Young-diagram inequalities for the SU(4) dimer–plaquette chain

For each n ∈ ℤ, the sites aₙ, bₙ, cₙ and dₙ have four states (colours), P swaps two sites, and

H = Σₙ [2 [P(aₙ, bₙ) + P(aₙ, cₙ) + P(bₙ, dₙ) + P(cₙ, dₙ)] + 3 P(bₙ, cₙ) + P(dₙ, aₙ₊₁)].

Bound the ground-state energy per cell, e, in exact rationals.

Bounds and percentage ranges are rounded outwards (lower ends down, upper ends up). The gap and percentages come from the printed bounds.

Averaged over n, let x = ⟨P(aₙ, bₙ) + P(aₙ, cₙ) + P(bₙ, dₙ) + P(cₙ, dₙ)⟩/4, y = ⟨P(bₙ, cₙ)⟩ and z = ⟨P(dₙ, aₙ₊₁)⟩, so that e = 8x + 3y + z. A block here is two groups of sites, with one coupling inside each and one between them. The sum P(A) of all swaps in a group equals Σ(column − row) over the boxes of its Young diagram, which has at most four rows and is written by row lengths. The swaps across are P(A; B) = P(A ∪ B) − P(A) − P(B), and α⊗β → γ gives the diagrams of A, B and A ∪ B. A block's lowest level, averaged over its images under the lattice's symmetries, is a linear inequality on the means, and a linear program combines these.

Single bonds give x ≥ −1, y ≥ −1 and z ≥ −1, so e ≥ −8 − 3 − 1 = −12. Such blocks of three, four, five or six gain nothing in x, y and z alone.

Bring in the uncoupled p = ⟨P(aₙ, dₙ)⟩, which must cancel in the end:
- P(a₁, b₁, c₁, a₂; d₁) is least for [211]⊗[1] → [2111], at −5 + 2 = −3, so 2x + z + p ≥ −3.
- 2P(a₁, d₁; b₁) − P(a₁, d₁) is least for [11]⊗[1] → [111], at 2(−3 + 1) − (−1) = −3, tied with [2]⊗[1] → [21], so 4x − p ≥ −3.
Then e = 2x + (2x + z + p) + (4x − p) + 3y ≥ −2 − 3 − 3 − 3 = −11. An optimal point is x = −1, y = −1, z = 0, p = −1.

All two-group blocks of up to six among seven consecutive sites (ordered a₁, b₁, c₁, d₁, a₂, …), with 11 unknowns, stay at −11. The uncoupled p was picked with hindsight, by trying subsets of the means in this program's certificate.

From above, take products of antisymmetrized blocks. A swap is −1 inside one, and between blocks its mean is the chance of equal colours. Periods of 1, 2 and 3 cells were searched.
- Single sites, repeated every cell: give colour 1 to a₁, colour 2 to b₁, colour 3 to c₁ and colour 4 to d₁. Then x = 0, y = 0 and z = 0, so e ≤ 0.
- Pairs, repeated every cell: antisymmetrize a₁b₁ in colours {1, 2} and c₁d₁ in colours {3, 4}. Then x = (−2×1 + 2×0)/4 = −1/2, y = 0 and z = 0, so e ≤ −4.
- Up to four sites, repeated every cell: antisymmetrize a₁b₁c₁d₁ in a singlet. Then x = −1, y = −1 and z = 1/4, so e ≤ −43/4 = −10.75.

Numerically, weighted clusters of 8 sites certify e ≥ −10.881 (0.5 s for the best cluster tried), and a matrix-product state of bond dimension 32 certifies e ≤ −10.847 (5 s). The gap between the rational bounds −11 and −43/4 is 0.250, about 1.8% of the best upper bound's depth below the infinite-temperature energy of 3. By the numerical bounds, the rational lower bound's own error is 47 to 62% of that gap.

The matrix-product state has x = −0.987, y = −1.000, z = 0.050 and p = −0.964 (uncertified). Its excess over −11 is the sum of each inequality's slack times its multiplier:

inequality | slack | multiplier | product
x ≥ −1 | 0.013 | 2 | 0.026
2x + z + p ≥ −3 | 0.112 | 1 | 0.112
4x − p ≥ −3 | 0.016 | 1 | 0.016
y ≥ −1 | 0.000 | 3 | 0.000

These products, from the rounded means, add up to 0.154.